A bulk donor with Weyl spin–orbit coupling, in a Zeeman field

In effective atomic units, H = ½p² + 1.5σ·p − 0.05σ_z − 1/r, with Pauli matrices σ. Enclose E, the lowest level with J_z = L_z + σ_z/2 = −3/2, in the 3D continuum.

Bounds, including intermediate ones, are rounded outwards (lower ones down, upper ones up). Gaps and percentages come from the printed numbers.

Without the attraction, H₀ has the lowest band ½p² − √((1.5p_x)² + (1.5p_y)² + (1.5p_z − 0.05)²). At its minimum the spin lies along the field, and the energy is E₀ = −1.5²/2 − 0.05 = −1.175.

Absorbing the coupling into a matrix gauge field costs at most (2.25 + 2.25 + 2.25)/2, so the diamagnetic inequality gives E ≥ −0.5 − 3.375 − 0.05 = −3.925. Giving 0.125p² to the attraction puts its lowest level in this sector, n = 2, at −0.125/0.25. Then the band of H₀ − 0.125p² starts at −1.5²/1.5 − 0.05 = −1.55. Together, E ≥ −2.0500. From above, the trial function r e^(−λr) with nℓ, m, spin = 2p, −1, ↓ has ⟨H⟩ = 0.5λ² − 0.5λ + 0.05, and λ = 0.5 gives E ≤ −0.075.

To prove E ≥ ε, show that H − ε has no negative eigenvalue. For a share t of the kinetic energy, write H − ε = [t(p² + λ²)/2 − 1/r] + W. The bracket is diagonal in the Sturmians, which are Coulomb functions with the common exponent λ and ⟨1/r⟩ = 1, here times i^ℓ. Its entries are tλn − 1, with n = radial nodes + ℓ + 1, so only the first few are negative. If W ≥ 0, then W ≥ WP(PWP)⁻¹PW for any projector P (Aronszajn), and with P on a few Sturmians that leaves a finite matrix. For one function φ, with w = ⟨s, Wφ⟩ on each Sturmian s, the determinant changes sign, so that one negative eigenvalue is lifted, if ⟨φ, Wφ⟩ + Σw²/(tλn − 1) < 0. Sturmians left out of a table have w = 0.

Take t = 0.205, λ = 2 and ε = −1.88. Then the band of H₀ − 0.1025p² starts at −1.5²/1.59 − 0.05 ≥ −1.46510. That is at least ε + tλ²/2 = −1.47, so W ≥ 0. For the single Sturmian φ with nℓ, m, spin = 2p, −1, ↓,
  Wφ = [3.18/r − 0.12 + 1.5σ·p − 0.05σ_z]φ.
The table has each operator's element between s and φ at λ = 1. By scaling, w is their sum with the weights −0.12/2 = −0.06, 1.5 and −0.05/2 = −0.025, plus 3.18 for s = φ.
s (nℓ, m, spin) | overlap | σ·p | σ_z | w | tλn − 1 | w²/(tλn − 1)
2p, −1, ↓ | 2 | 0 | −2 | 3.110 | −0.18 | −53.73
3p, −1, ↓ | −1 | 0 | 1 | 0.03500 | 0.23 | 0.0053
3d, −1, ↓ | 0 | −1 | 0 | −1.500 | 0.23 | 9.783
3d, −2, ↑ | 0 | 2 | 0 | 3.000 | 0.23 | 39.13
The last column and ⟨φ, Wφ⟩ = 3.110 add up to −1.7 < 0. That lifts the bracket's only negative entry, so E ≥ −1.88.

A mixture φ = Σ c·s does better, at t = 0.18, λ = 2 and ε = −1.817. Then the band of H₀ − 0.09p² starts at −1.5²/1.64 − 0.05 = −583/410. That covers ε + tλ²/2 = −1.457. With ⟨X⟩ for ⟨s, Xφ⟩ at λ = 2,
  w = ⟨s, Wφ⟩ = 1.64·n·c − 0.183⟨1⟩ + 1.5⟨σ·p⟩ − 0.05⟨σ_z⟩.
s (nℓ, m, spin) | c | ⟨1⟩ | ⟨σ·p⟩ | ⟨σ_z⟩ | w | tλn − 1 | w²/(tλn − 1)
2p, −1, ↓ | 10 | 10.00 | −15.00 | −10.00 | 8.970 | −0.28 | −287.4
3p, −1, ↓ | 0 | −5.000 | 0 | 5.000 | 0.6650 | 0.08 | 5.528
3d, −1, ↓ | 3 | 4.500 | −10.00 | −4.500 | −0.8385 | 0.08 | 8.789
3d, −2, ↑ | −6 | −9.000 | 20.00 | −9.000 | 2.577 | 0.08 | 83.01
4p, −1, ↓ | 0 | 0 | 4.743 | 0 | 7.115 | 0.44 | 115.1
4d, −1, ↓ | 0 | −1.837 | 0 | 1.837 | 0.2443 | 0.44 | 0.14
4d, −2, ↑ | 0 | 3.674 | 0 | 3.674 | −0.8560 | 0.44 | 1.665
Here Σ cw = 71.72 and the last column sums to −73.17. Their total is negative, so E ≥ −1.817.

Now P takes all Sturmians with n ≤ N. The upper bound is Rayleigh–Ritz's in the same shells, with its own λ, and both are checked in interval arithmetic.
N | functions | λ | t | lower | upper | gap/binding | seconds, given λ
2 | 1 | 1.9 | 0.22 | −1.89 | 0.0 | 3.6 | 0.009
3 | 4 | 1.9 | 0.192 | −1.793 | −1.58 | 0.41 | 0.01
4 | 9 | 1.9 | 0.178 | −1.741 | −1.647 | 0.18 | 0.01
6 | 25 | 1.9 | 0.167 | −1.7034 | −1.6910 | 0.024 | 0.01
8 | 49 | 1.9 | 0.165 | −1.69744 | −1.69605 | 0.0027 | 0.02
11 | 100 | 1.9 | 0.165 | −1.696728 | −1.696687 | 7.9e-5 | 0.03
15 | 196 | 1.9 | 0.16 | −1.69670598 | −1.69670561 | 7.1e-7 | 0.04
λ and t are only roughly tuned in each row, so a row can do worse than an earlier bound. The binding energy obeys 0.52170561 ≤ E₀ − E ≤ 0.52170598, and relative gaps use its lower end. The earlier lower bounds fall short of the best upper one by 427% (diamagnetic inequality), 68% (shared kinetic energy), 35% (one-function projection) and 23% (mixture).

Perturbation theory from −1/8 adds 0.05 at first order, and −5.625 (ℓ = 2) at second order. Its total, −5.70, is below the best lower bound by 767% of the binding energy.

Keeping only the lowest angular momenta, at N = 11 and the same λ, with t searched afresh:
max ℓ | its weight in ψ at N = 15 (uncertified) | lower | upper
1 | 0.50953 | −1.87 | 0.0
2 | 0.48485 | −1.7010 | −1.6947
3 | 0.00558 | −1.696738 | −1.696669
4 | 3.5e-5 | −1.696728 | −1.696687
5 | 1.6e-7 | −1.696728 | −1.696687

The best Ritz function's moments (uncertified), with the first trial's in brackets, are ⟨1/r⟩ ≈ 0.722 (0.250), ⟨r⟩ ≈ 1.63 (5.00), ⟨σ·p⟩ ≈ −1.79 (0) and ⟨σ_z⟩ ≈ −0.134 (−1.00).

Varying the Zeeman field:
Zeeman field | E₀ | binding at least | at most
0 | −1.125 | 0.58105 | 0.58109
0.025 | −1.15 | 0.55071 | 0.55076
0.05 | −1.175 | 0.52170 | 0.52171
0.1 | −1.225 | 0.46779 | 0.46780
0.2 | −1.325 | 0.37763 | 0.37764

The sector's lowest level of H + gσ_z is concave in g, and its slope is the mean ⟨σ_z⟩. So the chords between lower bounds at ±g and E ≤ −1.69670561 enclose that mean.
g | lower at g | lower at −g | mean ≥ | ≤
0.01 | −1.69815894 | −1.69547175 | −0.146 | −0.123
0.002 | −1.69697919 | −1.69644151 | −0.1368 | −0.1320
0.0002 | −1.69673290 | −1.69667914 | −0.1365 | −0.1323